Temple and Lehmann bounds for the Hellmann pseudopotential in the g wave

In the continuum in three dimensions, H = −½∇² + V(r) in atomic units, with V(r) = −1/r + 2e^(−r)/r. Bound the lowest level E with ℓ = 4, using N-term polynomials in r times r⁵ e^(−0.2r) or in r² times r⁵ e^(−0.0035r²) as reduced radial functions. Errors are relative to the binding energy.

Bounds are rounded outwards (lower ones down, upper ones up), and Temple's parameter ρ is rounded down. Errors and the gap come from the printed numbers.

Temple's bound, E ≥ ⟨H⟩ − σ²/(ρ − ⟨H⟩) with σ² = ⟨H²⟩ − ⟨H⟩², follows from (H − E)(H − ρ) ≥ 0. It needs a ρ above ⟨H⟩ and no higher than the rest of this sector's spectrum. Interval arithmetic shows V ≥ −1/r. That Coulomb potential, a constant plus ½[−b/r] with b = 2, adds ½[−b²/(2n + 10)²] to that constant for n nodes. It therefore has its second level at ½[−(2/12)²] ≈ −0.013889, so take ρ = −0.0139. For reference, node counting gives −0.0199997117 < E < −0.0199997116. The tables give the N-term Ritz upper bound, that state's variance and Temple bound, and Lehmann's lower bound. Brackets give errors from the middle of the node count's interval.

For u = r⁵ e^(−0.2r), Hu/u = 2e^(−r)/r − 0.02. ⟨e^(−r)/r⟩ = 1024/7061881225 ≈ 1.45004×10⁻⁷, so ⟨H⟩ ≈ −0.019999709992. The square is 0.0004 − 0.08e^(−r)/r + 4e^(−2r)/r², so ⟨H²⟩ ≈ 0.0004000000000 − 0.0000000116003 + 0.0000000007056 ≈ 0.0003999891053 and σ² ≈ 7.055×10⁻¹⁰. Temple subtracts (7.055×10⁻¹⁰)/0.006100 ≈ 1.157×10⁻⁷.
With u normalized and ru added, the matrices of 1, H and H² are S ≈ [[1, 27.5], [27.5, 825]], H ≈ [[−0.0199997, −0.549998], [−0.549998, −16]] and G ≈ [[0.000399989, 0.0109998], [0.0109998, 0.314442]]. From the unrounded entries, Ritz's equation is λ² + 0.0327252131λ + 0.000254506371 ≈ 0. Lehmann's bound, the best Temple bound in the span, is the root below ρ of det(G − ρH − λ(H − ρS)), here λ² + 0.0226462177λ + 0.0000529274241 ≈ 0.
N | Ritz | its σ² | its Temple bound | Lehmann
1 | −0.0199997099 (8.8×10⁻⁶%) | 7.06×10⁻¹⁰ | −0.01999983 (0.00059%) | −0.01999983 (0.00059%)
2 | −0.0199997100 (8.3×10⁻⁶%) | 7.02×10⁻¹⁰ | −0.01999983 (0.00059%) | −0.01999983 (0.00059%)
3 | −0.0199997101 (7.8×10⁻⁶%) | 6.93×10⁻¹⁰ | −0.01999983 (0.00059%) | −0.01999983 (0.00059%)
At N = 3, the Ritz state's innermost 1% of probability carries over 99% of σ², and its outermost 1% carries under 1%. The node count's ρ = −0.01389 would take Lehmann's bound to −0.01999982 (0.00054%).

For u = r⁵ e^(−0.0035r²), Hu/u = −1/r + 0.0385 − 0.0000245r² + 2e^(−r)/r. ⟨1/r⟩ = 64√70/(7875√π) ≈ 0.0383622, ⟨r²⟩ = 5500/7 ≈ 785.714 and ⟨e^(−r)/r⟩ ≈ 9.96041×10⁻⁹, so ⟨H⟩ ≈ −0.0191122. The square is 1/r² − 0.077/r + 0.00148225 + 0.000049r − 0.0000018865r² + 0.00000000060025r⁴ − 4e^(−r)/r² + 0.154e^(−r)/r − 0.000098r e^(−r) + 4e^(−2r)/r², so ⟨H²⟩ ≈ 0.001555556 − 0.002953889 + 0.001482250 + 0.001342677 − 0.001482250 + 0.000437938 − 0.000000005 + 0.000000002 − 8×10⁻¹¹ + 1×10⁻¹¹ ≈ 0.00038228 and σ² ≈ 0.00001700. Temple subtracts 0.00001700/0.005212 ≈ 0.003262.
Adding r²u gives S ≈ [[1, 785.714], [785.714, 729592]], H ≈ [[−0.0191122, −15.0266], [−15.0266, −12978.1]] and G ≈ [[0.000382277, 0.298276], [0.298276, 249.789]]. From the unrounded entries, Ritz's equation is λ² + 0.0294806λ + 0.000198161 ≈ 0. Lehmann's is λ² + 0.0201038λ − 0.0000479077 ≈ 0.
N | Ritz | its σ² | its Temple bound | Lehmann
1 | −0.01911 (4.4%) | 0.0000170 | −0.0224 (12%) | −0.0224 (12%)
2 | −0.01911 (4.4%) | 0.0000170 | −0.0224 (12%) | −0.0223 (12%)
3 | −0.01978 (1.1%) | 8.17×10⁻⁶ | −0.0212 (6.0%) | −0.02073 (3.7%)
4 | −0.01979 (1.0%) | 7.97×10⁻⁶ | −0.0212 (6.0%) | −0.02072 (3.6%)
6 | −0.019932 (0.34%) | 4.38×10⁻⁶ | −0.02066 (3.3%) | −0.02033 (1.7%)
8 | −0.019971 (0.14%) | 2.58×10⁻⁶ | −0.02040 (2.0%) | −0.02016 (0.80%)
At N = 8 (1.7 s), the Ritz state's innermost 1% of probability carries 62% of σ², and its outermost 1% carries 4%.

With ρ = −0.0139, the tables give at best −0.01999983 ≤ E ≤ −0.0199997101, a gap of 0.00060%.